Is there a gap in a qutrit chain with the move 01 ↔ 20?

Each site of an infinite chain has the states |0⟩, |1⟩, |2⟩, and H = Σhᵢ, where hᵢ acts on 2 consecutive sites as P₁ + P₂, with orthogonal projectors on
P₁: |01⟩ − 3|20⟩
P₂: |21⟩
Bound Δ, the infimum of the positive spectrum over all finite defects and domain walls between zero-energy states.

All bounds are rounded outwards (lower ones down, upper ones up). The percentage after “at least” comes from the printed bounds, and is rounded down.

The moves conserve the count N(1) + N(2). Up to period 3, the repeating patterns on which no term acts are 0, 1 and 2.

Upper bounds. H maps a finite defect in such patterns only to other shapes and positions of it, and any positive level among these is at least Δ (z is the Bloch phase per step, tried at ±1). A search of hundreds of defects for low levels gave these examples:
- …000 1212 111… and …000 20212 111… form a closed class, which stays in place. On it 10H = [[21,−3], [−3,29]]. Here the lowest level is 2.
- …222 111… cannot move. On it H = 1.
- …222 0 111… only hops, in steps of 1. On it 10H = 10 − 3z − 3z⁻¹. At z = 1 this is 2/5.

On 3 sites, h₁+h₂ splits the strings on which it acts into connected classes:
001 020 (and 3 more with this spectrum): [[1,−3], [−3,9]]/10, eigenvalues 0, 1
011 201 220: [[1,−3,0], [−3,10,−3], [0,−3,9]]/10, eigenvalues 0, 7/10, 13/10
021 (and 5 more with this spectrum): 1

Lower bounds. Let εₘ be the least nonzero level of m consecutive terms with open ends. Terms more than 1 apart commute, so their products are ≥ 0, and ‖h‖ ≤ 1. Squaring the block and adding its translates, as Knabe did, then gives Δ ≥ (mεₘ − 1)/(m − 1). A semidefinite program also finds a γ for which H² − γH splits into positive m-term pieces and positive distant products, so Δ ≥ γ.
m | largest matrix | εₘ ≥ | in the class of | Knabe | unknowns in the program | γ | seconds
2 | 3 | 7/10 | 011 | 2/5 | 2 | 0.400000 | 0.04
3 | 4 | 0.5757 | 0111 | 0.363 | – | not run | 0.01
4 | 6 | 0.5145 | 01111 | 0.352 | – | not run | 0.04
5 | 9 | 0.4803 | 011111 | 0.350 | – | not run | 0.09
6 | 12 | 0.4594 | 0111111 | 0.351 | – | not run | 0.2

A short certificate, checked exactly, is M = {h₁,h₂} + ΣᵢΣ_P aᵢ(P) Pᵢ ≥ 0, where h = ΣP:
projector | a₁, a₂ | 1 − Σa
P₁ | 3/10, 3/10 | 2/5
P₂ | 1/2, 1/10 | 2/5
The anticommutators have total weight 1 at distance 1, as in H², and farther terms commute and have products ≥ 0. So the translates of M add up to at most H² − (2/5)H, and Δ ≥ 2/5. On each class of connected states on which a term acts, M is
001 020 (and 3 more with this spectrum): [[3,−9], [−9,27]]/100, eigenvalues 0, 3/10
011 201 220: [[3,−12,9], [−12,48,−36], [9,−36,27]]/100, eigenvalues 0 (×2), 39/50
021 (and 2 more with this spectrum): 1/10
210 (and 2 more with this spectrum): 1/2

The certificate meets the last defect's level, so Δ = 2/5 exactly. The level ε₆ exceeds Δ by at least 14%.